Stretching zero-point energy of 2-propanethiol

Consider the 8 bonds to hydrogen of 2-propanethiol (SMILES CC(C)S), with the dihedral H–C–S–H near 180°, leaving out all other motion: 1 and 2 are C–H (1.100 Å, a = 1.93 Å⁻¹); 3 and 4 are C–H (1.103 Å, a = 1.94 Å⁻¹); 5 and 6 are C–H (1.104 Å, a = 1.94 Å⁻¹); 7 is C–H (1.104 Å, a = 1.97 Å⁻¹); 8 is S–H (1.355 Å, a = 1.75 Å⁻¹). With Δrᵢ a bond's extension and aᵢ its Morse parameter, let xᵢ = aᵢΔrᵢ ∈ ℝ, pᵢ = −i∂/∂xᵢ and yᵢ = 1 − exp(−xᵢ). Wilson's kinetic matrix and B3LYP/def2-SVP force constants, rounded and without couplings under 0.4%, give symmetric matrices g and f. In cm⁻¹, H = p·gp + y·fy, with

p·gp = 67.5(p₁² + p₂²) + 68.2(p₃² + p₄² + p₅² + p₆²) + 70.4p₇² + 52.8p₈² − 3.2(p₁p₃ + p₂p₄ + p₃p₅ + p₄p₆) − 3.3(p₁p₅ + p₂p₆),
y·fy = 36100(y₁² + y₂²) + 34900(y₃² + y₄²) + 34700(y₅² + y₆²) + 33400(y₇² + y₈²) + 310(y₁y₃ + y₂y₄) + 300(y₁y₅ + y₂y₆) + 330(y₃y₅ + y₄y₆) − 330y₇y₈.

Bound its lowest eigenvalue E. All claims are about this model, not about experiment.

Bounds, including any figure marked "at least", are rounded outwards (lower ones down, upper ones up); within lower bounds, ε and d·η/2 are rounded up, and the bonds' energies down. The percentages below come from the printed numbers.

Uncoupled, each bond would be a Morse oscillator with energy √(gᵢᵢfᵢᵢ) − gᵢᵢ/4, in all 2·1544.134 + 2·1525.733 + 2·1521.306 + 1515.814 + 1314.776 = 12012.936. Since |2gᵢⱼpᵢpⱼ| ≤ ε(gᵢᵢpᵢ² + gⱼⱼpⱼ²) for ε = |gᵢⱼ|/√(gᵢᵢgⱼⱼ), and likewise for f, paying for the cross terms leaves the shares (0.951, 0.951, 0.952, 0.952, 0.951, 0.951, 1, 1) of the gᵢᵢ and (0.99, 0.99, 0.99, 0.99, 0.99, 0.99, 0.995, 0.995) of the fᵢᵢ. So E ≥ 2·1498.6 + 2·1481.52 + 2·1476.45 + 1511.97 + 1311.45 = 11736.56, and with one quantum in bond 8 the next level is at least 14280.26.

Completing a square with any vector field F(x) gives p·gp ≥ div F − F·g⁻¹F. Take F = N(y − η) for a matrix N with diagonal d, so that div F = Σdᵢ(1 − yᵢ), and put η = f⁻¹d/2. What remains is a quadratic form, and

E ≥ tr N − d·η/2 whenever f − Nᵀg⁻¹N ⪰ 0.

For N = diag(1529.9, 1529.9, 1512.8, 1512.8, 1507.7, 1507.7, 1529.9, 1324.4) that matrix has the pivots 1380, 1380, 981, 981, 4.03, 4.03, 153, 1.61, and E ≥ 11955.1 − 127.90. The choice N = √(gf) makes the matrix vanish. Its trace is half the sum of the harmonic frequencies 2655.8, 3030.3, 3030.3, 3066.9, 3109.9, 3109.9, 3142.3, 3142.3, which before their rounding is at least 12143.809. It has d = (1560.70, 1560.70, 1542.47, 1542.47, 1538.04, 1538.04, 1533.41, 1327.97) and η = (0.0214, 0.0214, 0.0219, 0.0219, 0.0220, 0.0220, 0.0231, 0.0200), whose unrounded values give d·η/2 ≤ 131.962.

From above, take the product of exp(−bᵢ(1 − mᵢ)xᵢ + bᵢyᵢ), with b = (23.13, 23.13, 22.62, 22.62, 22.56, 22.56, 21.78, 25.15) and means ⟨y⟩ = m = (0.0214, 0.0214, 0.0219, 0.0219, 0.022, 0.022, 0.0231, 0.02). Its energy is 5941.13 (kinetic) + 5940.50 (variances) + 132.05 (m·fm). Ritz's method multiplies it by polynomials in y. Each distance below is to the best opposite bound, 12011.862496 or 12011.862498, relative to the anharmonic correction 131.962.

method | bound | distance | time
N diagonal | ≥ 11827.20 | 140% | 40 ms
N on bonds that meet (20 entries) | ≥ 12004.9 | 5.3% | 30 ms
N full (64 entries) | ≥ 12011.847 | 0.012% | 10 ms
degree 0 (1 function) | ≤ 12013.7 | 1.4% | 50 ms
degree 2 (45 functions) | ≤ 12011.891 | 0.022% | 60 ms
degree 4 (495 functions) | ≤ 12011.862550 | 4.1×10⁻⁵% | 90 ms
degree 6 (3003 functions) | ≤ 12011.862498 | 1.5×10⁻⁶% | 300 ms

Temple's inequality, with the variance 0.003140 at degree 6 and the next level's bound 14280.26, gives E ≥ 12011.862496. That beats the full N. So 12011.862496 ≤ E ≤ 12011.862498 for 2-propanethiol, and the uncoupled value is too high by at least 1.0.

Forcing some entries of N to zero, and maximizing its trace again, shows what the 5 kinds of pair with the largest |NᵢⱼNⱼᵢ| are worth; the loss is the fall in the lower bound. Couplings are relative to the geometric mean of the diagonal, and the correlation of the y's is the Ritz state's.

pairs | bonds | in g | in f | correlation | loss
(1,5) (2,6) | C–H, C–H | −0.024 | 0.004 | −0.014 | 61
(1,3) (2,4) | C–H, C–H | −0.024 | 0.004 | −0.014 | 59
(3,5) (4,6) | C–H, C–H | −0.023 | 0.005 | −0.014 | 57
(7,8) | C–H, S–H | 0 | −0.005 | 0.002 | 6.9
(3,6) (4,5) | C–H, C–H | 0 | 0 | −1×10⁻¹¹ | <0.3

For other masses, recalculate the full N, and the Ritz value at degree 6 with b and m adapted to the new g. A deuteron on bond 1 makes g₁₁ = 36.37 and 11604.108 ≤ E ≤ 11604.123. A deuteron on bond 3 makes g₃₃ = 36.75 and 11609.084 ≤ E ≤ 11609.100. A deuteron on bond 5 makes g₅₅ = 36.75 and 11610.255 ≤ E ≤ 11610.271. A deuteron on bond 7 makes g₇₇ = 37.97 and 11612.726 ≤ E ≤ 11612.740. A deuteron on bond 8 makes g₈₈ = 27.21 and 11643.631 ≤ E ≤ 11643.646. In this model deuterium therefore prefers bond 1 (C–H), by at least 4.9 cm⁻¹.

Gaps and ratios use the printed bounds unless stated. Intermediate decimals and uncertified values are each rounded from full precision. The final lower bound is from Temple's inequality.